An expectation value from energy bounds for a three-term power-law potential in two dimensions

(a) A particle in two dimensions has H = −∇² + V with V = 2r⁴ + 6/r + 3/r² (ħ²/2m = 1). E₀ is its lowest energy with angular momentum ℓ = 1. Enclose ⟨1/r⟩₀, the average in the eigenstate of energy E₀.
(b) As in (a), with V = 2r⁴ + 10/r + 3/r².

Bounds are rounded outwards (lower ones down, upper ones up). Gaps and percentages come from the rounded numbers as printed.

(a) Writing ψ = re^(iθ)f(r) makes f a radial function in 4 dimensions, with ∇²f = f″ + 3f′/r and weight r³.

If H + λO ≥ e, then E₀ + λ⟨O⟩₀ ≥ e. With an upper bound on E₀, each sign of λ bounds ⟨O⟩₀ from one side. Here O = 1/r. The state f = r e^(−a²r²/2) has ⟨rⁿ⁺²⟩/⟨rⁿ⟩ = (n + 6)/(2a²) and ⟨r⟩ = 15√π/(16a), and kinetic energy 3a²/2. So ⟨H⟩ = 3a²/2 + 24/a⁴ + 9√π·a/4 + 3a²/2, which has a minimum near a = 1.49, and a = 3/2 gives E₀ ≤ 27/8 + 128/27 + 27√π/8 + 27/8 < 17.48. That decimal is used below.

For real W(r), integrating ‖f′ + Wf‖² by parts gives H = A†A + U, with A = d/dr + W and U = V + div W − W², where div W = W′ + 3W/r (it is enough to treat f that vanish near r = 0). As A†A ≥ 0, H ≥ inf U, and a number lies under U if the difference can be written with no negative term.

With λ = 8, V becomes 2r⁴ + 14/r + 3/r². For W = 19r/4 − 55/12,
  div W = 19 − 55/(4r) and W² = 361r²/16 − 1045r/24 + 3025/144
  U = 2r⁴ − 361r²/16 + 1045r/24 − 289/144 + 1/(4r) + 3/r²
  r²(U − 241/10) = 2r⁶ − 361r⁴/16 + 1045r³/24 − 18797r²/720 + r/4 + 3 = (r − 4/5)²[(r − 7/5)²(2r² + 44r/5 + 7571/5200) + (176/325)(r − 181/120)²] + (1/4)(r − 6/5)² + 343r/112500 + 707/28125 ≥ 0
so H + 8O ≥ 241/10 = 24.1. Hence ⟨O⟩₀ ≥ (241/10 − 17.48)/8 = 331/400 > 0.827.

With λ = −8, V becomes 2r⁴ − 2/r + 3/r². For W = 31r/8 − 19/8,
  div W = 31/2 − 57/(8r) and W² = 961r²/64 − 589r/32 + 361/64
  U = 2r⁴ − 961r²/64 + 589r/32 + 631/64 − 73/(8r) + 3/r²
  r²(U − 953/108) = 2r⁶ − 961r⁴/64 + 589r³/32 + 1789r²/1728 − 73r/8 + 3 = (r − 3/5)²[(r − 4/3)²(2r² + 116r/15 + 17813/4800) + (1/2)(r − 7/4)² + 727r/54000 + 2269/54000] + (1/32)(r − 4/3)² + 44r/28125 + 2701/900000 ≥ 0
so H − 8O ≥ 953/108 > 8.824. Hence ⟨O⟩₀ ≤ (953/108 − 17.48)/(−8) = 23371/21600 < 1.082.

So 0.827 ≤ ⟨1/r⟩₀ ≤ 1.082, a gap of 88% of the observable's standard deviation (0.289). Numerically (uncertified) ⟨1/r⟩₀ ≈ 0.9408. On the same scale the lower bound misses it by 39%, and the upper by 49%.

(b) Take f = (1 − r/3)φ with φ = r⁶ e^(−6r), so that f′/φ = 2r − 25/3 + 6/r. Averaging over the normalized φ², ⟨rⁿ⁺¹⟩/⟨rⁿ⟩ = (n + 16)/12, so ⟨1/r²⟩ = 24/35, ⟨1/r⟩ = 4/5, ⟨r⟩ = 4/3, ⟨r²⟩ = 17/9, ⟨r⁴⟩ = 323/72, ⟨r⁵⟩ = 1615/216 and ⟨r⁶⟩ = 11305/864. Then
  norm = ⟨r²/9 − 2r/3 + 1⟩ = 17/81 − 8/9 + 1 = 26/81
  kinetic = ⟨4r² − 100r/3 + 841/9 − 100/r + 36/r²⟩ = 68/9 − 400/9 + 841/9 − 80 + 864/35 = 391/315
  potential = ⟨2r⁶/9 − 4r⁵/3 + 2r⁴ + 10r/9 − 19/3 + 8/r + 3/r²⟩ = 11305/3888 − 1615/162 + 323/36 + 40/27 − 19/3 + 32/5 + 72/35 = 750623/136080
and E₀ ≤ (391/315 + 750623/136080)/(26/81) = 183907/8736 < 21.06. That decimal is used below.

With λ = 9, V becomes 2r⁴ + 19/r + 3/r². For W = 101r/20 − 209/40,
  div W = 101/5 − 627/(40r) and W² = 10201r²/400 − 21109r/400 + 43681/1600
  U = 2r⁴ − 10201r²/400 + 21109r/400 − 11361/1600 + 133/(40r) + 3/r²
  r²(U − 85/3) = 2r⁶ − 10201r⁴/400 + 21109r³/400 − 170083r²/4800 + 133r/40 + 3 = (r − 3/2)²[r(r − 4/5)²(2r + 46/5) + (23/16)(r − 11/12)² + 107r/36000 + 289/2304] + 17r³/1800 + r²/200 ≥ 0
so H + 9O ≥ 85/3 > 28.333. Hence ⟨O⟩₀ ≥ (85/3 − 21.06)/9 = 1091/1350 > 0.808.

With λ = −9, V becomes 2r⁴ + 1/r + 3/r². For W = 63r/16 − 11/4,
  div W = 63/4 − 33/(4r) and W² = 3969r²/256 − 693r/32 + 121/16
  U = 2r⁴ − 3969r²/256 + 693r/32 + 131/16 − 29/(4r) + 3/r²
  r²(U − 299/25) = 2r⁶ − 3969r⁴/256 + 693r³/32 − 1509r²/400 − 29r/4 + 3 = (r − 5/4)²[(r − 7/10)²(2r² + 39r/5 + 1987/624) + (47089/78000)(r − 335/434)²] + 739r⁴/32000 + 127r³/4000 ≥ 0
so H − 9O ≥ 299/25 = 11.96. Hence ⟨O⟩₀ ≤ (299/25 − 21.06)/(−9) = 91/90 < 1.012.

So 0.808 ≤ ⟨1/r⟩₀ ≤ 1.012, a gap of 79% of the observable's standard deviation (0.259). Numerically (uncertified) ⟨1/r⟩₀ ≈ 0.8978. On the same scale the lower bound misses it by 35%, and the upper by 44%.